Consistent marginals for the spin-½ Ising distorted diamond chain with a field along z

Each cell n ∈ ℤ has spins aₙ, bₙ and cₙ of length ½ (ħ = 1), and

H = Σₙ [−aˣₙbˣₙ − cˣₙaˣₙ₊₁ + 1.5 bˣₙcˣₙ − 1.5 (aˣₙcˣₙ + bˣₙaˣₙ₊₁) − 0.5 (aᶻₙ + bᶻₙ + cᶻₙ)].

Bound the ground-state energy per cell, e, by requiring a cluster's density matrix to look translation invariant.

Gaps and percentages come from the printed, rounded numbers, unless stated otherwise.

On the consecutive sites a₁, b₁, c₁, a₂, b₂, c₂, a₃, b₃ (written a₁…b₃), sharing each term equally among its copies gives

K = −(1/3) (aˣ₁bˣ₁ + aˣ₂bˣ₂ + aˣ₃bˣ₃) − (1/2) (cˣ₁aˣ₂ + cˣ₂aˣ₃) + (3/4) (bˣ₁cˣ₁ + bˣ₂cˣ₂) − (3/4) (aˣ₁cˣ₁ + aˣ₂cˣ₂ + bˣ₁aˣ₂ + bˣ₂aˣ₃) − (1/6) (aᶻ₁ + aᶻ₂ + aᶻ₃ + bᶻ₁ + bᶻ₂ + bᶻ₃) − (1/4) (cᶻ₁ + cᶻ₂),

whose translates add up to H. The sectors of K begin at −1.14655 for even parity of the number of steps down from all spins up and −1.121 for odd. So e ≥ −1.1466 (bounds are verified and rounded outwards). Averaged over translations, the true state has the same reduced density matrix (marginal) on a₁…b₂ and a₂…b₃, and minimizing ⟨K⟩ under that condition raises the bound to −1.1166. To see what matters, each row below requires one more operator to have the same mean on all its copies in the cluster. Each was picked for its gain and simplicity, from up to 13 tried at that step.

operator | copies' means in the previous optimal density matrix | e ≥ | part of the full gain so far | lost if only this row is dropped (from unrounded values)
aᶻₙcᶻₙ | 0.21, 0.13 | −1.1350 | 39% | 15%
bᶻₙaᶻₙ₊₁bᶻₙ₊₁ | 0.048, 0.099 | −1.1276 | 63% | 9%
aˣₙbˣₙ | 0.105, 0.130, 0.155 | −1.1259 | 69% | 27%
bᶻₙ | 0.343, 0.351, 0.402 | −1.1222 | 81% | 10%
bᶻₙaʸₙ₊₁bʸₙ₊₁ | −0.019, −0.002 | −1.1205 | 87% | 6%
aˣₙbˣₙ₊₁ | 0.147, 0.131 | −1.1197 | 90% | 3%
cᶻₙaᶻₙ₊₁ | 0.077, 0.096 | −1.1190 | 92% | 2%

The multipliers of these conditions add terms that cancel between translates. Rounded, they give the certificate

K′ = −0.4 aˣ₁bˣ₁ − 0.62 aˣ₂bˣ₂ + 0.02 aˣ₃bˣ₃ − 0.5 cˣ₁aˣ₂ − 0.5 cˣ₂aˣ₃ + 0.75 bˣ₁cˣ₁ + 0.75 bˣ₂cˣ₂ − 0.75 aˣ₁cˣ₁ − 0.75 aˣ₂cˣ₂ − 0.75 bˣ₁aˣ₂ − 0.75 bˣ₂aˣ₃ − 0.16 aᶻ₁ − 0.18 aᶻ₂ − 0.16 aᶻ₃ − 0.18 bᶻ₁ − 0.26 bᶻ₂ − 0.06 bᶻ₃ − 0.25 cᶻ₁ − 0.25 cᶻ₂ + 0.2 aᶻ₁cᶻ₁ − 0.2 aᶻ₂cᶻ₂ − 0.32 bᶻ₁aᶻ₂bᶻ₂ + 0.32 bᶻ₂aᶻ₃bᶻ₃ − 0.24 bᶻ₁aʸ₂bʸ₂ + 0.24 bᶻ₂aʸ₃bʸ₃ + 0.1 aˣ₁bˣ₂ − 0.1 aˣ₂bˣ₃ − 0.08 cᶻ₁aᶻ₂ + 0.08 cᶻ₂aᶻ₃.

The sectors of K′ begin at −1.1197 for even parity and −1.1205 for odd. So e ≥ −1.1205. The last row's −1.1190 uses the multipliers before rounding, and the full −1.1166 uses all the conditions, in separate certificates.

Matrix-product states of bond dimension χ give e ≤ −1.1074 (χ = 2) and −1.1115 (χ = 4 to 32). The best product state found has −1.0913, so the correlation energy is about 0.0202. The table's three lower bounds impose no condition, equal means for the terms of H, and equal marginals. The gap from the third to −1.1115 is given relative to the correlation energy.

best cluster tried of each length | states | no condition | terms of H | marginals | gap | time
a₁…a₂ | 16 | −1.149 | −1.149 | −1.149 | 186% | 0.02 s
b₁…c₂ | 32 | −1.162 | −1.141 | −1.141 | 146% | 0.02 s
a₁…c₂ | 64 | −1.228 | −1.125 | −1.125 | 67% | 0.04 s
a₁…a₃ | 128 | −1.133 | −1.1197 | −1.1196 | 40% | 0.1 s
a₁…b₃ | 256 | −1.1466 | −1.1189 | −1.1166 | 25% | 0.4 s
a₁…c₃ | 512 | −1.180 | −1.1161 | −1.1159 | 22% | 2 s

Hence −1.1159 ≤ e ≤ −1.1115. The lower bound comes from the marginals on a₁…c₃, by a separate certificate that is not printed. On a₁…c₃, operators outside H close 4% of the gap left at −1.1161.

uncertified mean (a selection) | optimum on 8 spins | on 9 | trial state
aˣₙbˣₙ | 0.149 | 0.150 | 0.159
cˣₙaˣₙ₊₁ | 0.150 | 0.150 | 0.159
bˣₙcˣₙ | 0.090 | 0.090 | 0.101
aˣₙcˣₙ | 0.166 | 0.166 | 0.171
bˣₙaˣₙ₊₁ | 0.164 | 0.166 | 0.171
aᶻₙ | 0.204 | 0.202 | 0.179
bᶻₙ | 0.357 | 0.354 | 0.345
cᶻₙ | 0.353 | 0.354 | 0.345

The optimum has entropy 0.19 bits on a₁…b₃ but 1.15 on a₁…b₂, a drop that no translation-invariant state can have. On a₁…c₃ the drop is 1.0 bits.

With coefficient g on O = aᶻₙ + bᶻₙ + cᶻₙ, equal marginals within a₁…b₃ and freshly optimized trial states with χ ≤ 16 give:

g | e ≥ | e ≤ | product state | gap | ⟨O⟩ at the optimum | in the trial state
−0.25 | −0.939992 | −0.939930 | −0.937477 | 2.5% | 0.497 | 0.495
−0.5 | −1.1166 | −1.1115 | −1.0913 | 25% | 0.914 | 0.868
−0.75 | −1.3867 | −1.3797 | −1.3064 | 9.5% | 1.209 | 1.231
−1 | −1.7063 | −1.7032 | −1.5728 | 2.4% | 1.331 | 1.340
−1.5 | −2.39752 | −2.39677 | −2.25000 | 0.51% | 1.418 | 1.420